Two strictly correlated electrons in a super-Gaussian dot with a Gaussian core

In the continuous plane, two electrons have a density ρ that is the sum of a part ∝ exp(−r²), holding 1.2, and a part ∝ exp(−r³/27), holding 0.8. Pairs at distance d repel with w = 1/d − 1/√(d² + 4). V is the least mean repulsion of any plan, a joint distribution of the two positions with density ρ.

Bounds on the repulsion are rounded outwards (lower ones down, upper ones up). Gaps come from the printed numbers.

The distance is at most r₁ + r₂, with equality on opposite sides of the centre. Its mean is therefore at most ∫rρ ≈ 1.2·0.88623 + 0.8·2.2155 ≈ 2.8359, and as w is falling and convex, V ≥ w(∫rρ) ≥ 0.0644. Convexity also makes it best to match small radii with large ones, since swapping partners brings two distances closer together whenever one pair has both larger radii. With N(r) the mean number within r, the optimal plan has N(r₁) = t and N(r₂) = 2 − t, for t uniform in (0, 1). The two radii meet at r = 1.14.

To bound its energy, cut t into K equal slices. Since w is convex, a pair's mean repulsion in a slice is at least w at its mean distance (Jensen), and at most the chord of w there, drawn across all distances that the positions' ranges allow (w at the least, if they are unbounded). For K = 5, with the chords from unrounded radii:
t | inner radius | outer radius | mean distance | repulsion ≥ | ≤
0 to 0.2 | 0 to 0.408 | 2.91 to ∞ | 0.2675 + 3.558 | 0.0297 | 0.0604
0.2 to 0.4 | 0.408 to 0.602 | 2.20 to 2.91 | 0.5080 + 2.534 | 0.0540 | 0.0591
0.4 to 0.6 | 0.602 to 0.775 | 1.70 to 2.20 | 0.6887 + 1.934 | 0.0780 | 0.0830
0.6 to 0.8 | 0.775 to 0.949 | 1.38 to 1.70 | 0.861 + 1.53 | 0.0974 | 0.1013
0.8 to 1 | 0.949 to 1.14 | 1.14 to 1.38 | 1.043 + 1.255 | 0.1069 | 0.1102

Averaging over the slices, with the last upper bound standing for V in gap/V:
K | V ≥ | V ≤ | gap/V | time
1 | 0.0644 | 0.4415 | 511% | <0.01 s
2 | 0.0712 | 0.1405 | 94% | <0.01 s
5 | 0.07320 | 0.08280 | 13% | <0.01 s
20 | 0.07370 | 0.07445 | 1.0% | 0.03 s
100 | 0.073752 | 0.073804 | 0.070% | 0.1 s
500 | 0.0737554 | 0.0737603 | 0.0066% | 0.6 s

The dual certificate is the Kantorovich potential u, with u′(r) = w′(r + f), where f is the partner's radius, and u(∞) = 0. Then u(r₁) + u(r₂) − w(d) is greatest on the plan, where it equals 0.2411, so V = ∫ρu − 0.2411. Uncertified values:
r | N(r) | f | w(r + f) | u(r) | u(f)
0.088 | 0.010 | 4.59 | 0.0172 | 0.2405 | 0.0178
0.2 | 0.051 | 3.8366 | 0.0258 | 0.2390 | 0.0279
0.35 | 0.150 | 3.14 | 0.0379 | 0.2356 | 0.0434
0.51 | 0.300 | 2.523 | 0.0545 | 0.2298 | 0.0658
0.65 | 0.455 | 2.042 | 0.0733 | 0.2220 | 0.0924
0.77 | 0.595 | 1.714 | 0.0890 | 0.2128 | 0.1173
0.9 | 0.745 | 1.455 | 0.1010 | 0.2007 | 0.1414
1 | 0.856 | 1.3058 | 0.1061 | 0.1903 | 0.1569
1.2 | 1.054 | 1.087 | 0.1081 | 0.1684 | 0.1808
1.5 | 1.284 | 0.874 | 0.0991 | 0.1370 | 0.2032
2.2 | 1.600 | 0.6014 | 0.0664 | 0.0825 | 0.2250
3.1 | 1.841 | 0.360 | 0.0388 | 0.0446 | 0.2353